Random springs in a harmonic plaquette square lattice: the zero-point energy

Atoms of mass 1 on the infinite plaquette square lattice (disjoint 2×2 plaquettes, joined by link bonds) have one displacement x each. A site has 2 plaquette bonds and 2 link bonds. A bond costs ½K(x_i − x_j)², with K = 4 (plaquette) and 1 (link). Independently, with probability 1/3, each bond has its stiffness multiplied by 4.
Bound the quantum ground-state energy per atom, e, with ħ = 1.

Bounds and ranges, including those in percent, are rounded outwards (lower ends down, upper ends up). Gaps and other percentages come from the printed bounds.

Let ξ = 1 or 4 be the factor on a bond's stiffness, so that ξ_k = ⟨ξᵏ⟩ = 2, 6, 22, 86, 342. With D the force-constant matrix in mass-weighted coordinates, e = ½ tr √D per atom. This is 1.4846 to 1.4848 if every ξ = 1, and 2.9692 to 2.9695 if every ξ = 4. It is jointly concave in the ξ's and, as a trace norm, jointly convex in their square roots. By Jensen's inequality, the uniform crystal with ξ = 2 gives e ≤ 2.100, and that with ξ = 16/9 = ⟨√ξ⟩² gives e ≥ 1.979. The latter is also the energy of two pure domains, up to rounding.

At most μ₀ = 1 mode per atom can have ω > 0. The moments μ_k = tr Dᵏ per atom are sums over closed walks on the springs. Staying on one has the weight K(1/m_i + 1/m_j), and stepping to another at the same atom ±K/m. Using one bond j times brings a factor ξ_j:
μ₁ = 10ξ₁ = 20
μ₂ = 68ξ₂ + 66ξ₁² = 672
μ₃ = 520ξ₃ + 1260ξ₁ξ₂ + 240ξ₁³ = 28480
μ₄ = 4112ξ₄ + 12576ξ₁ξ₃ + 5778ξ₂² + 9348ξ₁²ξ₂ + 962ξ₁⁴ = 1354728
μ₅ = 32800ξ₅ + 123600ξ₁ξ₄ + 118500ξ₂ξ₃ + 119700ξ₁²ξ₃ + 99300ξ₁ξ₂² + 58100ξ₁³ξ₂ + 6800ξ₁⁵ = 68808400

Now 2e sums ω over the modes, and μ_k sums ω²ᵏ. By Hölder's inequality, e ≤ ½√(μ₀μ₁) ≤ 2.2361 and e ≥ ½√(μ₁³/μ₂) ≥ 1.7251. Polynomials that are nonnegative for ω ≥ 0 and have no odd power beyond ω, summed over the modes, do better:
(ω − 3)²(ω − 7)²(ω² + 20ω + 121) = ω⁶ − 137ω⁴ + 9223ω² − 42000ω + 53361 ≥ 0, so 84000e ≤ 53361μ₀ + 9223μ₁ − 137μ₂ + μ₃, or e ≤ 2.0743.
ω(ω − 4)²(ω − 7)²(149ω³ + 3278ω² + 25589ω + 74536) = 149ω⁸ − 20154ω⁶ + 987029ω⁴ − 25852400ω² + 58436224ω ≥ 0, so 116872448e ≥ 25852400μ₁ − 987029μ₂ + 20154μ₃ − 149μ₄, or e ≥ 1.9328.

Such polynomials with n double roots need the moments up to μ_2n, and the best roots are Gauss nodes. The moments are exact, from an expansion in the fluctuations of ξ with the listed number of terms.
n | μ_2n/μ_(2n−1) | terms | e ≥ | e ≤ | gap/upper bound | seconds from n − 1 to n
2 | 47.6 | 111 | 1.934 | 2.074 | 6.8% | 0.002
3 | 53.1 | 819 | 1.982 | 2.049 | 3.3% | 0.004
4 | 56.2 | 5708 | 2.001 | 2.038 | 1.8% | 0.01
5 | 58.5 | 38428 | 2.0131 | 2.0341 | 1.0% | 0.1
6 | 60.1 | 253320 | 2.0196 | 2.0323 | 0.62% | 0.7
7 | 61.4 | 1647180 | 2.0231 | 2.0315 | 0.41% | 7
In all, 2.0231 ≤ e ≤ 2.0315.

The random mixture lies 2.1% to 2.7% above two pure domains. At other probabilities, with n = 6:
probability | μ₁ | μ₂ | e ≥ | e ≤ | excess over domains
0.1 | 13 | 281.54 | 1.6443 | 1.6561 | 0.6% to 1.5%
0.25 | 17.5 | 525.125 | 1.8878 | 1.9008 | 1.7% to 2.5%
0.5 | 25 | 990.5 | 2.2745 | 2.2858 | 2.1% to 2.7%
0.75 | 32.5 | 1530.125 | 2.6332 | 2.6422 | 1.3% to 1.7%
0.9 | 37 | 1889.54 | 2.8349 | 2.8427 | 0.4% to 0.8%